Ground state of a quantum graph with one independent loop and five Dirichlet ends

The wires are AB, AC, BD, CF, DE, DF, DG, FH, HI, IJ, AO, BO, CO, HO, IO of length 1. On each, the Hamiltonian is −d²/dx². At an end marked O, ψ = 0. At the vertices A to J, ψ is continuous and its outgoing slopes add up to zero. Bound the lowest level λ₁.

Bounds are rounded outwards (lower ones down, upper ones up), and the tabulated energies are rounded up. Gaps come from the printed bounds.

The total length is 15, and cutting DE, DG or IJ would isolate a part from O, so rearrangement onto an interval with one free end gives λ₁ ≥ π²/900 ≥ 0.0109.

The torsion function w solves −w″ = 1. Its vertex values, named after the vertices, obey Σ(own − neighbour's)/ℓ = Σℓ/2, summed over a vertex's wires, of lengths ℓ:

6A − 2B − 2C = 3
−2A + 6B − 2D = 3
−2A + 6C − 2F = 3
−B + 4D − E − F − G = 2
−2D + 2E = 1
−2C − 2D + 6F − 2H = 3
−2D + 2G = 1
−2F + 6H − 2I = 3
−2H + 6I − 2J = 3
−2I + 2J = 1

So (A, B, C, D, E, F, G, H, I, J) = (604, 755, 664, 1268, 1399, 995, 1399, 660, 592, 723)/262.

wire | ℓ | w, with x from the first end | maximum | ∫w | ∫w²
AB | 1 | 302/131 + 141x/131 − x²/2 | 2.882 at B | 2.6768 | 7.19
AC | 1 | 302/131 + 191x/262 − x²/2 | 2.571 at x = 191/262 | 2.5032 | 6.27
BD | 1 | 755/262 + 322x/131 − x²/2 | 4.840 at D | 3.9440 | 15.88
CF | 1 | 332/131 + 231x/131 − x²/2 | 3.798 at F | 3.2494 | 10.69
DE | 1 | 634/131 + x − x²/2 | 5.340 at E | 5.1730 | 26.78
DF | 1 | 634/131 − 71x/131 − x²/2 | 4.840 at D | 4.4020 | 19.47
DG | 1 | 634/131 + x − x²/2 | 5.340 at G | 5.1730 | 26.78
FH | 1 | 995/262 − 102x/131 − x²/2 | 3.798 at F | 3.2417 | 10.65
HI | 1 | 330/131 + 63x/262 − x²/2 | 2.548 at x = 63/262 | 2.4726 | 6.12
IJ | 1 | 296/131 + x − x²/2 | 2.760 at J | 2.5929 | 6.75
AO | 1 | 302/131 − 473x/262 − x²/2 | 2.305 at A | 1.2360 | 1.97
BO | 1 | 755/262 − 312x/131 − x²/2 | 2.882 at B | 1.5242 | 3.02
CO | 1 | 332/131 − 533x/262 − x²/2 | 2.534 at C | 1.3505 | 2.36
HO | 1 | 330/131 − 529x/262 − x²/2 | 2.519 at H | 1.3429 | 2.33
IO | 1 | 296/131 − 461x/262 − x²/2 | 2.260 at I | 1.2131 | 1.90

For a positive function, the least value of −w″/w is a lower bound (Barta), so λ₁ ≥ 1/max w ≥ 0.1872. As a trial state, w gives λ₁ ≤ ∫w/∫w² ≈ 42.095/148.16, at most 0.2842.

Grounding one more vertex (ψ = 0 there) gives a lowest level of at most λ₂. The new torsion function peaks at 4.436 for A, 3.377 for B, 4.298 for C, 2.303 for D, 2.826 for E, 49/17 for F, 2.826 for G, 9/2 for H, 5.037 for I and 5.197 for J. With D grounded it has A = 300/233, B = 433/466, C = 334/233, E = 1/2, F = 705/466, G = 1/2, H = 374/233, I = 420/233, J = 1073/466 and peaks at J, so Barta gives λ₂ ≥ 0.434.

With more digits, the energy of w is 42.0954/148.163 ≈ 0.284115, and its variance is 15/148.163 − 0.284115² ≈ 0.02052. Temple's bound is 0.284115 − 0.02052/(0.434 − 0.284115), so λ₁ ≥ 0.1472, no better than Barta's 0.1872. Each further step solves −v″ = w and replaces w by v. The table gives its energy and variance, and Temple's bound both with λ₂ ≥ 0.434 and with λ₂ ≥ 0.671, which an exact count of levels proves.

step | upper | variance | lower, with 0.434 | with 0.671 | smaller gap/upper | time so far
1 | 0.28412 | 0.02052 | 0.1472 | 0.2310 | 19% | <1 ms
2 | 0.2685 | 0.00101 | 0.2623 | 0.2659 | 0.97% | 2 ms
3 | 0.26662 | 0.000128 | 0.26585 | 0.26630 | 0.12% | 4 ms
4 | 0.266368 | 1.85×10⁻⁵ | 0.266257 | 0.266322 | 0.017% | 6 ms